Pairing of 42 active electrons in shells of a spherical metal cluster: quasi-spin bounds

Above six frozen levels, the model keeps four levels (1g, 2d, 1h, 3s) at ε = 0, 1.6, 2.1, 2.2 (in model units), with room for Ω = 9, 5, 11, 1 time-reversed pairs. All 42 electrons are paired (seniority 0). With p_j pairs in level j, and S₊ = Σ S_j₊ creating a pair in any state,
H = 3.2 p₂ + 4.2 p₃ + 4.4 p₄ − G S₊S₋, G = 0.04.
Bound the lowest energy E in this sector.

Bounds are rounded outwards (lower ones down, upper ones up), and the terms that go into them to the safe side. Gaps come from the printed numbers, unless stated otherwise.

The levels are quasi-spins 9/2, 5/2, 11/2, 1/2, with S_j₊S_j₋ = p_j(Ω_j − p_j + 1). The Fermi sea p = (9, 5, 7, 0) gives E ≤ 45.4 − 0.04·(9·1 + 5·1 + 7·5) = 43.44. The total quasi-spin is ≤ 13, so its Casimir gives S₊S₋ ≤ 21·6 = 126 and E ≥ 45.4 − 0.04·126 = 40.36. The state φ that attains 126 fills each level to 21/26, and has energy (21/26)·66.6 − 5.04 ≤ 48.753.

Hole pairs as bosons. The full levels have Σ 2ε_jΩ_j = 66.6, and S₊S₋ = S₋S₊ + 16. Since Ω_j − p_j ≥ S_j₋S_j₊/Ω_j, Cauchy–Schwarz shows that each of the 5 missing pairs takes away at most z, for any z > 4.4 with G Σ Ω_j/(z − 2ε_j) ≤ 1. At z = 4.8221 that sum is 0.04·(9/4.8221 + 5/1.6221 + 11/0.6221 + 1/0.4221) < 1, so E ≥ 66.6 − 0.64 − 5·4.8221 ≥ 41.849.

Two-level pieces. Write H as a sum of three pieces, each with one step of the spectrum and a share of G, so that E is at least the sum of their minima. With q pairs above level k, a piece is tridiagonal in q, for two quasi-spins that Perron–Frobenius makes maximal.
k | piece | quasi-spins | q | lowest ≥
1 | 3.2 q − 0.0172 S₊S₋ | 9/2, 17/2 | 12 to 17 | 36.9529
2 | 1 q − 0.0224 S₊S₋ | 7, 6 | 7 to 12 | 5.4130
3 | 0.2 q − 0.0004 S₊S₋ | 25/2, 1/2 | 0 to 1 | −0.0421
Piece 1 has diagonal (37.0068, 40.2068, 43.4756, 46.8132, 50.2196, 53.6948) and off-diagonal −0.0172·(√585, √896, √945, √768, √425). Shifted by −36.9529, its pivots are 0.0539, 0.0430, 0.361, 9.09, 13.2, 17 > 0.
Piece 2 has diagonal (5.7456, 6.5216, 7.3872, 8.3424, 9.3872, 10.5216) and off-diagonal −0.0224·(√560, √936, √1080, √968, √600). Shifted by −5.4130, its pivots are 0.333, 0.264, 0.194, 0.133, 0.320, 4.2 > 0.
Piece 3 has diagonal (−0.042, 0.1516) and off-diagonal −0.0004·(√105). Shifted by 0.0421, its pivots are 0.000100, 0.026 > 0.
Summing all three, E ≥ 42.323.

Cauchy–Schwarz. Here the hole ordering S₊S₋ = S₋S₊ + 16 does better. With weights w = 0.08, 0.153, 0.649, 0.118 of sum 1, S₋S₊ ≤ Σ S_j₋S_j₊/w_j, so H ≥ Σ f_j(p_j) − 0.64 with convex f_j:
f₁ = −(0.04/0.08)(p + 1)(9 − p), increments −3.500, −2.500, −1.500, −0.500, …, 4.500
f₂ = 3.2 p − (0.04/0.153)(p + 1)(5 − p), increments 2.416, 2.939, 3.461, 3.984, 4.507
f₃ = 4.2 p − (0.04/0.649)(p + 1)(11 − p), increments 3.645, 3.769, 3.892, 4.015, …, 4.878
f₄ = 4.4 p − (0.04/0.118)(p + 1)(1 − p), increments 4.739
The 21 smallest increments end at 4.507 (next: 4.508) and give p = (9, 5, 7, 0), so E ≥ 0 + 16 + 27.4277 − 0.339 − 0.64 ≥ 42.448.

Barta. No off-diagonal element of H is positive, so E is at least the least local energy Hψ/ψ of any ψ > 0. With the amplitude Π x_j^p_j on each placement of the 21 pairs, Hψ/ψ = Σ 2ε_j p_j − G[21 + (Σ p_j/x_j)(Σ (Ω_j − p_j) x_j)]. For x = 1, 0.336, 0.1285, 0.09099, the five lowest of the 36 fillings p and the highest are
(9, 5, 6, 1): 45.6 − 0.04·(21 + 81.5638·0.6425) ≥ 42.663
(9, 5, 7, 0): 45.4 − 0.04·(21 + 78.3557·0.60499) ≥ 42.663
(9, 0, 11, 1): 50.6 − 0.04·(21 + 105.5934·1.68) ≥ 42.664
(4, 5, 11, 1): 66.6 − 0.04·(21 + 115.4743·5) ≥ 42.665
(9, 4, 7, 1): 46.6 − 0.04·(21 + 86.3697·0.85) ≥ 42.823
(6, 5, 10, 0): 58 − 0.04·(21 + 98.702·3.21949) ≥ 44.449
So E ≥ 42.663.

The projected BCS state (S₁₊ + 0.29 S₂₊ + 0.098 S₃₊ + 0.071 S₄₊)²¹|0⟩/21! has a squared norm of about 2.61×10⁻¹⁷, the t²¹ coefficient of (1 + t)⁹ (1 + 0.0841 t)⁵ (1 + 0.009604 t)¹¹ (1 + 0.005041 t). It has ⟨p⟩ ≈ 8.95, 4.71, 6.88, 0.454 and, from unrounded values, Σ 2ε_j⟨p_j⟩ ≤ 45.975694 and ⟨S₊S₋⟩ ≥ 80.063599, so E ≤ 45.975694 − 0.04·80.063599 ≤ 42.77316. Barta's least and greatest local energies Hψ/ψ for a converged ψ > 0 (36 components, 10 ms) give 42.77257 ≤ E ≤ 42.77258, with ⟨p⟩ ≈ 8.95, 4.72, 6.88, 0.451. That upper bound is a gain of 0.66742 on the sea, of which this projected state misses 0.087%.

The column G = 0.04 gives the gap from each lower bound above to 42.77258, as a share of that gain. The other two use their own gains, and retuned, unrounded bounds.
method | G = 0.01 | G = 0.04 | G = 0.16 | time
Casimir | 1632% | 361% | 80% | <1 ms
bosons | 688% | 138% | 51% | 50 ms
two-level pieces | 196% | 67% | 7.4% | 30 ms
Cauchy–Schwarz | 227% | 49% | 23% | 80 ms
Barta | 38% | 16% | 3.7% | 40 ms